The magnetization curve of the spin-(1, ½) XXZ comb with single-ion anisotropy

Each cell n ∈ ℤ has spins aₙ and bₙ of lengths 1 and ½ (ħ = 1), and

H = H₀ − h Sᶻ_total, with H₀ = Σₙ [aˣₙaˣₙ₊₁ + aʸₙaʸₙ₊₁ + 2 aᶻₙaᶻₙ₊₁ + 0.75 (aˣₙbˣₙ + aʸₙbʸₙ) + 1.5 aᶻₙbᶻₙ + 0.25 (aᶻₙ)²].

Bound M, the ground state's Sᶻ per cell, for h ≥ 0.

Bounds on energies, M and h are rounded outwards (lower ones down, upper ones up). Widths come from the printed bounds.

Let e(h) be the ground-state energy per cell. At h = 3.6, the translates of

K = aˣ₁aˣ₂ + aʸ₁aʸ₂ + 2 aᶻ₁aᶻ₂ + 0.75 (aˣ₁bˣ₁ + aʸ₁bʸ₁) + 1.5 aᶻ₁bᶻ₁ + 0.5 (aᶻ₁)² − 0.25 (aᶻ₂)² − 2.25 aᶻ₁ − 1.35 aᶻ₂ − 3.6 bᶻ₁

add up to H. The lowest sectors of K begin at −2.202 for total Sᶻ = −½ (5 states), −4.404 for ½ (5), −4.191 for 3/2 (3) and −2.4 for 5/2 (1). So e(3.6) ≥ −4.404.

Below, L ≤ e comes in the same way from clusters of up to nine spins, with optimized weights. These are separate certificates, which are not printed, and L(3.6) = −3.894 improves on the bound from K. A matrix-product state with ⟨H₀⟩ ≤ ε and magnetization m (both rounded safely) gives e ≤ U = ε − hm, rounded up. Reversing all spins shows that M ≥ 0 for h > 0. A ground state at h is a trial state at h′, so (h′ − h)M ≤ U(h) − L(h′), and the best h′ on each side gives the last column. A cluster certificate proves M = 1.5 for h > 7.051.

h | ε | m | U | L | proved M
0 | −2.7108 | 0 | −2.7108 | −2.7134 | within ±0.0070
0.6 | −2.7108 | 0 | −2.7108 | −2.715 | 0 to 0.019
1.2 | −2.7108 | 0 | −2.7108 | −2.722 | 0 to 0.33
1.8 | −1.9776 | 0.5 | −2.8776 | −2.905 | 0.25 to 0.56
2.4 | −1.9776 | 0.5 | −3.1776 | −3.217 | 0.45 to 0.60
3 | −1.9776 | 0.5 | −3.4776 | −3.539 | 0.47 to 0.70
3.6 | −1.1329 | 0.7511 | −3.8368 | −3.894 | 0.51 to 0.91
4.2 | −0.6371 | 0.8785 | −4.3268 | −4.379 | 0.72 to 1.01
4.8 | −0.0977 | 0.9984 | −4.89 | −4.932 | 0.85 to 1.13
5.4 | 0.4456 | 1.1052 | −5.5224 | −5.571 | 0.98 to 1.21
6 | 0.9664 | 1.1966 | −6.2132 | −6.243 | 1.07 to 1.30
6.6 | 1.623 | 1.3005 | −6.9603 | −6.991 | 1.19 to 1.40
7.2 | 3 | 1.5 | −7.8 | −7.8 | 1.5

The trial energy −2.7108 exceeds L(1.2) by at most 0.0112, so M ≤ 0.0112/(1.2 − h) below 1.2. For 0 < h ≤ 0.9, this keeps M within 0 to 0.038. The trial state at h = 0 has, averaged over n, ⟨aˣₙaˣₙ₊₁ + aʸₙaʸₙ₊₁⟩ = −0.302, ⟨aᶻₙaᶻₙ₊₁⟩ = −0.904, ⟨aˣₙbˣₙ + aʸₙbʸₙ⟩ = −0.176, ⟨aᶻₙbᶻₙ⟩ = −0.470 and ⟨(aᶻₙ)²⟩ = 0.942.

The trial states stay at m ≈ 1/2 (1/3 of saturation) from h = 1.8 to 3, but with U − L up to 0.0614 there, M is held only loosely. The trial state at h = 1.8 has, averaged over n, ⟨aᶻₙ⟩ = 0.011, ⟨bᶻₙ⟩ = 0.489, ⟨aˣₙaˣₙ₊₁ + aʸₙaʸₙ₊₁⟩ = −0.414, ⟨aᶻₙaᶻₙ₊₁⟩ = −0.859, ⟨aˣₙbˣₙ + aʸₙbʸₙ⟩ = −0.103, ⟨aᶻₙbᶻₙ⟩ = 0.002 and ⟨(aᶻₙ)²⟩ = 0.912.

At h = 2.4, the rows 1.8 and 3.6 give (−2.905 + 3.1776)/0.6 ≤ M ≤ (−3.1776 + 3.894)/1.2. That interval depends on the cluster (a run of sites in the order a₁, b₁, a₂, …) as follows. The row a₁b₁a₂ beats the −4.404 of K on the same cluster, because K has simple weights in place of the optimal ones.

best of up to three clusters of each length, by the sum of both L | L(1.8) | L(3.6) | M(2.4) | width, as a part of saturation | time
a₁b₁a₂ | −3.515 | −4.393 | 0 to 1.02 | 68% | 0.06 s
a₁…b₂ | −3.49 | −4.39 | 0 to 1.02 | 68% | 0.07 s
a₁…a₃ | −2.977 | −4.041 | 0.33 to 0.72 | 26% | 0.2 s
a₁…b₃ | −2.973 | −4.037 | 0.34 to 0.72 | 25% | 0.3 s
a₁…a₄ | −2.947 | −3.922 | 0.38 to 0.63 | 17% | 1 s
a₁…b₄ | −2.945 | −3.921 | 0.38 to 0.62 | 16% | 2 s
first table (up to 9 spins) | −2.905 | −3.894 | 0.45 to 0.60 | 10% | 6 s

The rounded table can't prove an exactly flat plateau, but it limits how wide one can be. A state of magnetization M has ⟨H₀⟩ ≥ L + hM for every row of the first table. To be a ground state it must lie at or below every trial energy, which is possible only between the fields listed here for chosen values of M.

M | ⟨H₀⟩ ≥ | lowest h | highest h
0 | −2.7134 | 0 | (−1.9776 + 2.7134)/0.5 ≤ 1.48
1/2 | −2.005 | (−2.005 + 2.7108)/0.5 ≥ 1.41 | (−1.1329 + 2.005)/(0.7511 − 0.5) ≤ 3.48
1 | −0.132 | (−0.132 + 0.6371)/(1 − 0.8785) ≥ 4.15 | (0.4456 + 0.132)/(1.1052 − 1) ≤ 5.50